Lower bounds from smaller clusters, for an exciton on a neutral donor with hole mass 1 and electron mass 12 in a plane

Four point charges move in a continuous plane, with H = Σ pᵢ²/2mᵢ + Σᵢ<ⱼ qᵢqⱼ/rᵢⱼ and ħ = 1. Particles 1 to 4 have charges +1, −1, −1, +1 and masses ∞, 12, 12, 1. E is the bottom of the spectrum, with identical particles symmetric in space. Labels such as 12 name groups of particles. Bound E by splitting H.

Bounds are rounded outwards (lower ones down, upper ones up). Gaps, and percentages of them, come from the printed numbers.

If H is split into pieces, E is at least the sum of their ground energies. An attraction −g/r with kinetic energy νk²/2, where the momentum k is conjugate to the separation, has the ground energy −2g²/ν. An isolated pair has ν = 1/mᵢ + 1/mⱼ:
attracting pairs | g | ν | energy alone
12, 13 | 1 | 1/12 | −24
24, 34 | 1 | 13/12 | −24/13

Drop the repulsions (14, 23) and divide each particle's kinetic energy equally among its attractions. Rounded down, the pairs get ν₁₂ = ν₁₃ = 1/24; ν₂₄ = ν₃₄ = 13/24, so E ≥ −2[2 × 1/(1/24) + 2 × 1/(13/24)] ≥ −103.385. Better, particle 2 gives all to 12; 3 gives all to 13; 4 gives 0.5 to 24 and 0.5 to 34. Then ν₁₂ = ν₁₃ = 1/12; ν₂₄ = ν₃₄ = 0.5, and E ≥ −2[2 × 1/(1/12) + 2 × 1/0.5] = −56.000. Letting each k mix in the other particles' momenta was found to gain under 2%.

A triple can also keep part of a repulsion. Each takes a positive part of the kinetic form, which fixes its three ν (rounded here, with their shares of the isolated values; the rest of each is spent in triples that lack that pair). Its energy is at least inf (hφ)/φ for its Hamiltonian h and any φ > 0 (Barta). Here log φ is a polynomial of 255 terms in compactified distances, and Bernstein expansions verify the infimum. With optimized shares:
123: potential −0.87/r₁₂ − 0.87/r₁₃ + 1/r₂₃, with ν₁₂ = 0.07012 (84%), ν₁₃ = 0.07012 (84%), ν₂₃ = 0.13777 (83%). Its pair 12 alone would have −21.59, and the triple is above −22.6657.
124 (and likewise 134): potential −0.13/r₁₂ − 0.88/r₂₄ + 0.5/r₁₄, with ν₁₂ = 0.01317 (16%), ν₂₄ = 0.46558 (43%), ν₁₄ = 0.39971 (40%). Its pair 24 alone would have −3.327, and the triple is above −3.4728.
234: potential −0.12/r₂₄ − 0.12/r₃₄, with ν₂₄ = 0.1861 (17%), ν₃₄ = 0.1861 (17%), ν₂₃ < 0.0001. Its pair 24 alone would have −0.1548, and the triple is above −0.6298, by a smaller φ of 107 terms.
So E ≥ −22.6657 − 2 × 3.4728 − 0.6298 ≥ −30.242.

From above, 200 correlated Gaussians give E ≤ −28.792, in ball arithmetic. Relative to that energy:
pieces | E ≥ | gap | seconds
pairs, equal shares | −103.385 | 259% | –
pairs, tuned shares | −56.000 | 94% | –
triples | −30.242 | 5.0% | 130
Thus −30.242 ≤ E ≤ −28.792, from the row for triples. Triples close 95% of the gap that pairs leave.

The rest is uncertified. The triples' own trial energies add up to −29.556, so up to about 47% of their gap comes from bounding them, and the rest from the splitting. With the repulsions dropped, the best triples would give about −55.0. In the Gaussian state the repulsion is 3.58 (14) and 14.3 (23), or 66% of the pairs' gap of 27.208. Each triple's mean in that state exceeds its bound. The last column is the loss, relative to |E|, of the best splitting without that triple and its copies.
triple | mean | excess, over all copies | loss without it
123 | −22.2692 | 0.3965 | 66%
124 (×2) | −2.9890 | 0.9676 | 15%
234 | −0.5455 | 0.0843 | under 0.5%

The relaxations' optimal ⟨1/r⟩, beside the Gaussian state's:
pairs | coupling | triples' optimum | Gaussians
12, 13 | −1 | 33 | 34.0
14 | +1 | 3.1 | 3.58
23 | +1 | 12 | 14.3
24, 34 | −1 | 4.5 | 3.66